Sum-rule bounds on the polarizability of F₂BH

F₂BH is planar (yz), with B–H in that order along the twofold axis z. It has B–F = 1.32 Å, B–H = 1.20 Å and ∠FBH = 121°. Ĥ is the Coulomb Hamiltonian of 8 electrons (16 more are frozen) in 8 orbitals: 1b₁² 1a₂² 4b₂² 6a₁² of Hartree–Fock (RHF) in aug-cc-pVDZ, and the 4 virtual combinations spanning their coupled response to an electric field along y. Its rounded integrals define a finite-basis problem, not the continuum one. Energies are in Eh, with totals counted from E(RHF) = −224.281 Eh. The Fock levels are 1b₁ −0.720 (85% on F), 1a₂ −0.667 (100% on F), 4b₂ −0.661 (100% on F), 6a₁ −0.560 (44% on H), v₁ 0.306, v₂ 0.308, v₃ 0.463 and v₄ 0.772. Percentages are uncertified weights of orbitals on sets of like atoms and, below, of vectors in excitations i → a of the RHF determinant (only the largest are listed).

ψ is the lowest of 468 ¹A₁ states (in C₂v). An excited state n, at ω above it, has strength s = |⟨n|Y|ψ⟩|², where Y sums the electrons' coordinates. Bound α_yy = 2Σs/ω in atomic units, from the sums m_k = Σsωᵏ, which are expectation values in ψ, and a sharp floor under ω. Bounds are rounded outwards. Widths are taken from the printed bounds; other table entries, intermediate steps and diagnostics use unrounded values.

Y takes ψ into 432 excited ¹B₂ states, as 35% 6a₁ → v₂, 31% 4b₂ → v₃ and 28% 1a₂ → v₁. The lowest (89% 6a₁ → v₂) has ω ≥ Δ = 0.574. Both ψ and Δ come from an untimed diagonalization, and are then verified. The sums are m₀ = 4.14444, m₁ = 3.07229, m₂ = 2.39929 and m₃ = 2.07082. Putting every ω at Δ gives Unsöld's α_yy ≤ 2m₀/Δ = 8.2889/0.574 ≈ 14.5. The mean is a₁ = m₁/m₀ = 0.74130, so by convexity α_yy ≥ 8.2889/0.74130 ≈ 11.18. With the variance b₁² = m₂/m₀ − a₁² ≈ 0.02939, the worst case is a 2×2 matrix with elements a₁, b₁ and a* that has one level at Δ. That needs a* = 0.574 + 0.02939/(0.74130 − 0.574) ≈ 0.750, so α_yy ≤ 8.2889/(0.74130 − 0.02939/0.7496) ≈ 11.81. From m₃ the true element is a₂ ≈ 1.658, and 8.2889/(0.74130 − 0.02939/1.658) ≈ 11.45 is a lower bound again. In general the sums through m_2k fix k Lanczos steps, and α_yy = 2m₀/(a₁ − b₁²/(a₂ − b₂²/…)). As the derivatives of 1/ω alternate in sign, this is too low when cut off after a_k (Gauss), and too high when closed by the a* that puts a pole at Δ (Radau):
k | a_k | b_k | a* | α_yy ≥ | ≤ | width/middle
1 | 0.7413 | 0.1714 | 0.7496 | 11.18 | 11.81 | 5.5%
2 | 1.658 | 0.9130 | 1.492 | 11.45 | 11.60 | 1.3%
3 | 2.080 | 0.6848 | 1.370 | 11.545 | 11.571 | 0.22%
4 | 2.411 | 1.179 | 1.910 | 11.5582 | 11.5650 | 0.059%
5 | 2.765 | 0.8919 | 1.504 | 11.5622 | 11.5636 | 0.012%

The 5 steps take 1 ms. At k = 2, Gauss puts the rounded strengths 4.013 at 0.710 and 0.131 at 1.689, and Radau 1.431 at 0.574, 2.692 at 0.816 and 0.022 at 2.501. The uncertified spectrum's main lines are 0.517 at 0.574 (89% 6a₁ → v₂), 1.44 at 0.641 (84% 1a₂ → v₁) and 2.04 at 0.808 (95% 4b₂ → v₃). Radau's pole at Δ gives 43% of its bound, and the real level 16% of α_yy. The upper side has 25% of the unrounded slack. The oscillator strengths sum to 2m₁ = 6.14, against 8 active electrons.

For comparison, coupled Hartree–Fock with all electrons and all of aug-cc-pVDZ gives α_yy = 15.3 (uncertified). At a frequency ν < 0.574, 2/ω becomes 1/(ω − ν) + 1/(ω + ν). At k = 5, the ν² coefficient of α_yy lies in [24.201, 24.267], and α_yy(ν) in:
ν | k = 1 | k = 2 | k = 5
0.17 | [11.80, 12.68] | [12.14, 12.38] | [12.3105, 12.3147]
0.34 | [14.1, 16.6] | [14.82, 15.69] | [15.369, 15.413]
0.52 | [22.0, 47.8] | [24.5, 39.0] | [30.1, 33.8]